Three Coulomb attractions of strengths 3, 4 and 1 between masses 1, 2 and 4

In the 3D continuum (ħ = 1), three particles with masses 1, 2 and 4 have
H = p₁²/2 + p₂²/4 + p₃²/8 − 3/r₁₂ − 4/r₁₃ − 1/r₂₃.
E is the bottom of the spectrum at zero total momentum.

Final and intermediate bounds are rounded outwards (lower ones down, upper ones up), with their coefficients rounded in the safe direction and the minima after the result to the nearest. Gaps come from the printed bounds.

1. Pairs. If the momentum k is conjugate to a separation r, then ak² − g/r is a hydrogen atom, so at least −g²/(4a). A sum of such terms is at least the sum of their minima. If each particle splits its kinetic energy equally among its pairs, they get a = 3/8, 5/16, 3/16, and E ≥ −(9/(3/8) + 16/(5/16) + 1/(3/16))/4 = −302/15 ≥ −20.14.

2. Pairs at zero total momentum. Each of these momenta is conjugate to its pair's separation, and is squared using p₁ + p₂ + p₃ = 0:
k₁₂ = 0.43p₁ − 0.57p₂, k₁₂² = 0.43p₁² + 0.57p₂² − 0.2451p₃²
k₁₃ = 5p₁/8 − 3p₃/8, k₁₃² = 5p₁²/8 − 15p₂²/64 + 3p₃²/8
k₂₃ = 2p₂/3 − p₃/3, k₂₃² = −2p₁²/9 + 2p₂²/3 + p₃²/3
The kinetic energy is at least 0.482k₁₂² + 0.519k₁₃² + 0.145k₂₃², term by term:
p₁²: 0.43·0.482 + (5/8)·0.519 − (2/9)·0.145 ≤ 1/2
p₂²: 0.57·0.482 − (15/64)·0.519 + (2/3)·0.145 ≤ 1/4
p₃²: −0.2451·0.482 + (3/8)·0.519 + (1/3)·0.145 ≤ 1/8
So E ≥ −(9/0.482 + 16/0.519 + 1/0.145)/4 ≥ −14.10.

3. Local energy. The positive ψ = exp(−2r₁₂ − 3.2r₁₃ − 4r₂₃/3) cancels every 1/r, and by Barta's inequality E is at least the least value of
Hψ/ψ = −3 − 6.4 − 2/3 − 6.4·cos θ₁ − (4/3)·cos θ₂ − (16/15)·cos θ₃,
where θᵢ is the triangle's angle at i. With unit vectors eᵢ along the opposite sides, taken round the triangle, Σ wᵢ cos θᵢ = w₁w₂w₃(Σ 1/wᵢ² − |Σ eᵢ/wᵢ|²)/2. Here that vector's length is at least 15/16 − 5/32 − 3/4 ≥ 0, so the cosine terms are largest on a line with particle 3 in the middle, where they give 6.4 + 4/3 − 16/15 = 20/3. So E ≥ −16.74.

4. A trial state. Any state's mean energy bounds E from above. Put r₁₂ = x + y, r₁₃ = x + z, r₂₃ = y + z, with volume r₁₂r₁₃r₂₃ dx dy dz. For the weight exp(−αx − βy − γz), let Π = αβγ. In units of 1/Π³, the overlap (the integral of 1) is 2(α + β + γ)(αβ + αγ + βγ) − 4Π, and the integral of 1/r₁₂ is 2α²β² + (α + β + γ)Π. By parts, ψ = e^(−F) has ⟨p²⟩ = ⟨∇²F⟩/2. Take ψ = exp(−r₁₂ − 2r₁₃ − 3r₂₃/2).
ψ² has (α, β, γ) = (6, 5, 7), Π = 210 and overlap 2·18·107 − 4·210 = 3012. 1/r₁₂ gives 2·30² + 3780 = 5580, 1/r₁₃ gives 2·42² + 3780 = 7308 and 1/r₂₃ gives 2·35² + 3780 = 6230.
Then p₁² gives 5580 + 2·7308 = 20196, p₂² gives 5580 + (3/2)·6230 = 14925 and p₃² gives 2·7308 + (3/2)·6230 = 23961. The kinetic energy is (1/2)·20196 + (1/4)·14925 + (1/8)·23961 = 134595/8 and the net attraction is 3·5580 + 4·7308 + 6230 = 52202.
Multiplying the exponents by λ gives ⟨H⟩ ≤ 5.5858λ² − 17.331λ. At λ ≈ 1.551, E ≤ −17.331²/(4·5.5858) ≤ −13.44.

Result: −14.10 ≤ E ≤ −13.44. Relative to the trial state's total binding, 13.44, the gaps are 49.9% (equal shares), 4.9% (tuned shares) and 24.6% (local energy). A large basis gives −13.52 (uncertified), 0.58 above the lower bound and 0.08 below the upper.

In the trial state at λ = 1.551, ⟨p₁²⟩ ≈ 16.130, ⟨p₂²⟩ ≈ 11.920 and ⟨p₃²⟩ ≈ 19.137. The pair terms of step 2 then average:
12: 0.482·9.0398 − 3·2.8734 ≈ −4.26, against the minimum −4.67
13: 0.519·14.464 − 4·3.7632 ≈ −7.55, against the minimum −7.71
23: 0.145·10.741 − 3.2081 ≈ −1.65, against the minimum −1.72

Second case. Three particles with masses 1, 2 and 4 have
H = p₁²/2 + p₂²/4 + p₃²/8 − 3/r₁₂ − 4/r₁₃ − 2/r₂₃.

1. Pairs. If each particle splits its kinetic energy equally among its pairs, they get a = 3/8, 5/16, 3/16, and E ≥ −(9/(3/8) + 16/(5/16) + 4/(3/16))/4 = −362/15 ≥ −24.14.

2. Pairs at zero total momentum.
k₁₂ = 0.52p₁ − 0.48p₂, k₁₂² = 0.52p₁² + 0.48p₂² − 0.2496p₃²
k₁₃ = 2p₁/3 − p₃/3, k₁₃² = 2p₁²/3 − 2p₂²/9 + p₃²/3
k₂₃ = 0.7p₂ − 0.3p₃, k₂₃² = −0.21p₁² + 0.7p₂² + 0.3p₃²
The kinetic energy is at least 0.422k₁₂² + 0.49k₁₃² + 0.223k₂₃², term by term:
p₁²: 0.52·0.422 + (2/3)·0.49 − 0.21·0.223 ≤ 1/2
p₂²: 0.48·0.422 − (2/9)·0.49 + 0.7·0.223 ≤ 1/4
p₃²: −0.2496·0.422 + (1/3)·0.49 + 0.3·0.223 ≤ 1/8
So E ≥ −(9/0.422 + 16/0.49 + 4/0.223)/4 ≥ −17.98.

3. Local energy. The positive ψ = exp(−2r₁₂ − 3.2r₁₃ − 8r₂₃/3) cancels every 1/r, and by Barta's inequality E is at least the least value of
Hψ/ψ = −3 − 6.4 − 8/3 − 6.4·cos θ₁ − (8/3)·cos θ₂ − (32/15)·cos θ₃,
where θᵢ is the triangle's angle at i. Dropping the square leaves (6.4·(8/3)/(32/15) + 6.4·(32/15)/(8/3) + (8/3)·(32/15)/6.4)/2 = 1576/225. So E ≥ −19.08.

4. A trial state. Take ψ = exp(−3r₁₂/2 − 5r₁₃/2 − 5r₂₃/2).
ψ² has (α, β, γ) = (8, 8, 10), Π = 640 and overlap 2·26·224 − 4·640 = 9088. 1/r₁₂ gives 2·64² + 16640 = 24832, 1/r₁₃ gives 2·80² + 16640 = 29440 and 1/r₂₃ gives 2·80² + 16640 = 29440.
Then p₁² gives (3/2)·24832 + (5/2)·29440 = 110848, p₂² gives (3/2)·24832 + (5/2)·29440 = 110848 and p₃² gives (5/2)·29440 + (5/2)·29440 = 147200. The kinetic energy is (1/2)·110848 + (1/4)·110848 + (1/8)·147200 = 101536 and the net attraction is 3·24832 + 4·29440 + 2·29440 = 251136.
Multiplying the exponents by λ gives ⟨H⟩ ≤ 11.173λ² − 27.633λ. At λ ≈ 1.237, E ≤ −27.633²/(4·11.173) ≤ −17.08.

Result: −17.98 ≤ E ≤ −17.08. Relative to the trial state's total binding, 17.08, the gaps are 41.3% (equal shares), 5.3% (tuned shares) and 11.7% (local energy). A large basis gives −17.14 (uncertified).

In the trial state at λ = 1.237, ⟨p₁²⟩ ≈ 18.664, ⟨p₂²⟩ ≈ 18.664 and ⟨p₃²⟩ ≈ 24.784. The pair terms of step 2 then average:
12: 0.422·12.478 − 3·3.3800 ≈ −4.87, against the minimum −5.33
13: 0.49·16.556 − 4·4.0072 ≈ −7.92, against the minimum −8.16
23: 0.223·16.581 − 2·4.0072 ≈ −4.32, against the minimum −4.48

Third case. Three particles with masses 1, 2 and 4 have
H = p₁²/2 + p₂²/4 + p₃²/8 − 3/r₁₂ − 4/r₁₃ − 3/r₂₃.

1. Pairs. If each particle splits its kinetic energy equally among its pairs, they get a = 3/8, 5/16, 3/16, and E ≥ −(9/(3/8) + 16/(5/16) + 9/(3/16))/4 = −30.8.

2. Pairs at zero total momentum.
k₁₂ = 0.6p₁ − 0.4p₂, k₁₂² = 0.6p₁² + 0.4p₂² − 0.24p₃²
k₁₃ = 3p₁/4 − p₃/4, k₁₃² = 3p₁²/4 − 3p₂²/16 + p₃²/4
k₂₃ = 2p₂/3 − p₃/3, k₂₃² = −2p₁²/9 + 2p₂²/3 + p₃²/3
The kinetic energy is at least 0.361k₁₂² + 0.462k₁₃² + 0.288k₂₃², term by term:
p₁²: 0.6·0.361 + (3/4)·0.462 − (2/9)·0.288 ≤ 1/2
p₂²: 0.4·0.361 − (3/16)·0.462 + (2/3)·0.288 ≤ 1/4
p₃²: −0.24·0.361 + (1/4)·0.462 + (1/3)·0.288 ≤ 1/8
So E ≥ −(9/0.361 + 16/0.462 + 9/0.288)/4 ≥ −22.71.

3. Local energy. The positive ψ = exp(−2r₁₂ − 3.2r₁₃ − 4r₂₃) cancels every 1/r, and by Barta's inequality E is at least the least value of
Hψ/ψ = −3 − 6.4 − 6 − 6.4·cos θ₁ − 4·cos θ₂ − 3.2·cos θ₃,
where θᵢ is the triangle's angle at i. Dropping the square leaves (6.4·4/3.2 + 6.4·3.2/4 + 4·3.2/6.4)/2 = 7.56. So E ≥ −22.96.

4. A trial state. Take ψ = exp(−3r₁₂/2 − 5r₁₃/2 − 7r₂₃/2).
ψ² has (α, β, γ) = (8, 10, 12), Π = 960 and overlap 2·30·296 − 4·960 = 13920. 1/r₁₂ gives 2·80² + 28800 = 41600, 1/r₁₃ gives 2·96² + 28800 = 47232 and 1/r₂₃ gives 2·120² + 28800 = 57600.
Then p₁² gives (3/2)·41600 + (5/2)·47232 = 180480, p₂² gives (3/2)·41600 + (7/2)·57600 = 264000 and p₃² gives (5/2)·47232 + (7/2)·57600 = 319680. The kinetic energy is (1/2)·180480 + (1/4)·264000 + (1/8)·319680 = 196200 and the net attraction is 3·41600 + 4·47232 + 3·57600 = 486528.
Multiplying the exponents by λ gives ⟨H⟩ ≤ 14.095λ² − 34.951λ. At λ ≈ 1.240, E ≤ −34.951²/(4·14.095) ≤ −21.66.

Result: −22.71 ≤ E ≤ −21.66. Relative to the trial state's total binding, 21.66, the gaps are 42.2% (equal shares), 4.8% (tuned shares) and 6.0% (local energy). A large basis gives −21.69 (uncertified).

Since ⟨k²⟩ ≥ ⟨1/r⟩², step 2 also shows that the true ground state has Σ a(⟨1/r⟩ − g/(2a))² ≤ 22.71 − 21.66 = 1.05. Hence
⟨1/r₁₂⟩ lies within √(1.05/0.361) of 3/(2·0.361), so between 2.44 and 5.87; the trial state has 3.71.
⟨1/r₁₃⟩ lies within √(1.05/0.462) of 4/(2·0.462), so between 2.82 and 5.84; the trial state has 4.21.
⟨1/r₂₃⟩ lies within √(1.05/0.288) of 3/(2·0.288), so between 3.29 and 7.12; the trial state has 5.13.